Weighted clusters for the spin-1/2 J–Q model on the body-centred tetragonal lattice, J = (1, 0.4), Q = 1

Spins 1/2 sit on the infinite body-centred tetragonal lattice (square layers, each over the squares' centres of the last). Its 3D cell has one site (A), and A(0,0,1) is A shifted by (0,0,1) cells. Each cell's six bonds form two symmetry classes:
class 1, J₁ = 1: A–A(0,0,1), A–A(1,−1,0) (in a layer, making sheets)
class 2, J₂ = 0.4: A–A(1,0,0), A–A(0,1,0), A–A(1,0,1), A–A(0,1,1) (between layers, making a connected net)
H = Σ J Sᵢ·Sⱼ − Q Σ R counts each bond once, with Q = 1 and ħ = 1. Each cell has a term R on the ring A–A(0,0,1)–A(1,−1,1)–A(1,−1,0). On a ring 1–2–3–4, R = Π₁₂Π₃₄ + Π₁₄Π₂₃, with the singlet projector Πᵢⱼ = 1/4 − Sᵢ·Sⱼ. Bound the ground-state energy per site, e.

Bounds are rounded outwards (lower ones down, upper ones up), and a tiny safety margin can shift even round values. Gaps and percentages come from the printed numbers.

Let c₁, c₂ be the means of ⟨S·S⟩ over each class and r that of ⟨R⟩ over the rings. Then e = 2c₁ + 1.6 c₂ − r. One bond has S·S = −3/4, 1/4 at total spin 0, 1, with levels −0.75, 0.25 in class 1; −0.3, 0.1 in class 2. R lies between 0 and 3/2. Term by term, e ≥ −2 × 0.75 − 4 × 0.3 − 1.5 = −4.2000.

Any state bounds e from above. These repeat a unit along the given cell vectors, perhaps with commuting or disjoint gates on top, so that interval arithmetic can evaluate them on the infinite lattice.
optimized unit | repeated by | e ≤
two unentangled spins | (1,0,0) (1,−1,1) (0,1,1) | −1 + 10⁻⁶
one 12-site cluster | (2,−1,1) (1,1,−1) (0,2,2) | −1.3251
one 14-site cluster joined by three 4-site gates | (2,−1,−1) (1,0,2) (0,3,1) | −1.4103

For Anderson's cluster bound, spread one cell's total couplings, 2 for c₁, 1.6 for c₂ and −1 for r, over the matching terms in a cluster, to make an operator W. Averaged over its symmetry copies, ⟨W⟩ = e in the ground state, so e ≥ λ for its lowest eigenvalue λ. The weights can be tuned, and other terms added with weights that cancel over equivalent places, since neither changes that average. These are six of 48 clusters tried with tuned weights, each the best trade-off of bound and simplicity in its size range, except V, picked as a weaker contrast:
I, a triangle with two of its 22 neighbours: A, A(1,0,0), A(0,1,0), A(1,0,1), A(0,1,1)
II, a class-1 square with four of its 26 neighbours and one further site: A, A(0,0,1), A(1,−1,1), A(1,−1,0), A(−1,0,1), A(0,1,2), A(−1,1,2), A(0,0,2), A(−1,1,1)
III, a class-1 bond with nine of its 18 neighbours: A, A(0,0,1), A(0,0,2), A(−1,0,0), A(0,−1,0), A(1,0,1), A(0,1,1), A(1,−1,0), A(−1,1,0), A(1,−1,1), A(−1,1,1)
IV, a class-1 bond with ten of its 18 neighbours: A, A(0,0,1), A(0,0,−1), A(0,0,2), A(−1,0,0), A(0,−1,0), A(1,0,1), A(0,1,1), A(1,−1,0), A(−1,1,0), A(1,−1,1), A(−1,1,1)
V, A with its twelve neighbours: A, A(0,0,1), A(0,0,−1), A(1,−1,0), A(−1,1,0), A(1,0,0), A(−1,0,0), A(0,1,0), A(0,−1,0), A(1,0,1), A(−1,0,−1), A(0,1,1), A(0,−1,−1)
VI, a class-1 square with ten of its 26 neighbours and one further site: A, A(0,0,1), A(1,−1,1), A(1,−1,0), A(−1,0,1), A(0,1,2), A(−1,1,2), A(0,−1,0), A(1,0,1), A(0,0,2), A(−1,1,1), A(−1,0,0), A(0,1,1), A(0,−1,1), A(1,0,2)

The table has certified lower bounds on e, with the number of free weights in brackets. The gap is from a row's best bound to the best trial state's energy, relative to 1.2853, that state's depth below the infinite-temperature energy −0.125.
cluster | sites | bonds by class | equal weights | tuned weights | added pair terms | added four-site terms | gap | seconds
I | 5 | 4+4 | −2.5001 | none free | none free | none free | 85% | <0.1
II | 9 | 8+8 | −2.0458 | −1.6996 (6) | −1.6559 (11) | −1.6359 (46) | 18% | 0.3
III | 11 | 10+16 | −2.2402 | −1.6768 (8) | −1.6630 (15) | −1.6534 (154) | 19% | 39
IV | 12 | 11+16 | −2.1701 | −1.6643 (5) | −1.6596 (9) | −1.6530 (69) | 19% | 4
V | 13 | 12+24 | −2.4192 | −2.0049 (2) | −2.0049 (3) | −2.0025 (14) | 46% | 0.9
VI | 15 | 16+28 | −2.2350 | −1.6558 (7) | −1.6182 (15) | not run | 16% | 8
On VI, tuned weights close 70% of the gap from −2.2350 and added pair terms 4.6%. The 9 sites of II beat the 13 of V by 0.3666.

Number the sites of IV from 1 to 12. Each row's terms share its weight evenly.
for | terms | equal weight | mean in a ground state of that W | tuned weight
c₁ | 1–2 | 2/11 | −0.593 | 0.51
c₁ | 1–3, 2–4 | 4/11 | −0.096 | 1.254
c₁ | 1–9, 1–10, 2–11, 2–12 | 8/11 | −0.257 | 0.96
c₁ | 5–6, 7–8 | 4/11 | −0.750 | 0.014
c₁ | 9–11, 10–12 | 4/11 | −0.674 | −0.738
c₂ | 1–5, 1–6, 1–7, 1–8, 2–5, 2–6, 2–7, 2–8 | 0.8 | −0.0001 | 1.208
c₂ | 5–10, 5–12, 6–9, 6–11, 7–9, 7–11, 8–10, 8–12 | 0.8 | −0.002 | 0.392
r | 1–2–11–9, 10–12–2–1 | −1 | 1.320 | −1
Equal weights let c₁ be −0.750 on 5–6 but −0.096 on the equivalent 1–3. Tuning gives these two terms the weights 0.0070 and 0.63, and both means become −0.351 in a mixture of the tuned W's lowest states. For total Sᶻ = 0, 1, 2, 3, 4, W's lowest levels are −1.6644, −1.6639, −1.6639, −1.6638, −1.6638, and no other sector goes below the least of them. With these rounded weights, interval Cholesky factorization proves W ≥ −1.6645, so e ≥ −1.6645. The table's −1.6643 comes from a separate certificate, with the weights tuned to seven decimals.

That optimum still tells apart operators that the lattice makes equivalent. Added terms equalize the set below, the best of up to four tried, using one of the four further free weights.
added terms | mean beforehand | weight
S·S on 1–11, 1–12, 2–9, 2–10 | 0.204 | −0.33
S·S on 3–9, 3–10, 4–11, 4–12 | 0.231 | 0.33
The eight earlier weights are now 0.51, 1.28, 0.98, 0.03, −0.8, 1.39, 0.21, −1. With this rounding, W ≥ −1.6605, so e ≥ −1.6605, a gain of 0.004. The table's −1.6596 comes from a separate certificate, with all nine free weights tuned to seven decimals.

The best lower bound is the table's entry for VI with added pair terms, whose certificate isn't printed. So −1.6182 ≤ e ≤ −1.4103, which is 0.4103 to 0.6182 below the unentangled state's −1. Diagonalizing 15 sites with periods (2,1,2) (2,−1,−1) (1,−2,1) gives an uncertified −1.2831, which the upper bound rules out for the infinite lattice.
uncertified mean | optimum of cluster VI | best trial state | difference × coefficient in e
c₁ | −0.3544 | −0.3229 | 0.0630
c₂ | −0.0116 | −0.0001 | 0.0184
r | 0.8906 | 0.7643 | 0.1263
The last column adds up to 0.2077, which differs from cluster VI's gap of 0.2079 owing to rounding.

Retuning cluster IV, without added terms, at other values of Q gives these bounds, beside its uncertified means:
Q | e ≥ | c₁ | c₂ | r
0.25 | −0.9865 | −0.36 | −0.03 | 0.86
0.5 | −1.2071 | −0.36 | −0.03 | 0.90
0.75 | −1.4339 | −0.35 | −0.02 | 0.92
1.25 | −1.8968 | −0.35 | −0.02 | 0.93
1.5 | −2.1308 | −0.35 | −0.02 | 0.94
2 | −2.6017 | −0.34 | −0.02 | 0.94
Used as a trial state at another Q, the original ground state has energy e + (−r)(Q − 1), which can't be below that row's bound. Since e ≤ −1.4103, Q = 2 gives r ≤ (−2.6017 + 1.4103)/(−1) ≤ 1.192 and Q = 0.25 gives r ≥ (−0.9865 + 1.4103)/0.75 ≥ 0.565.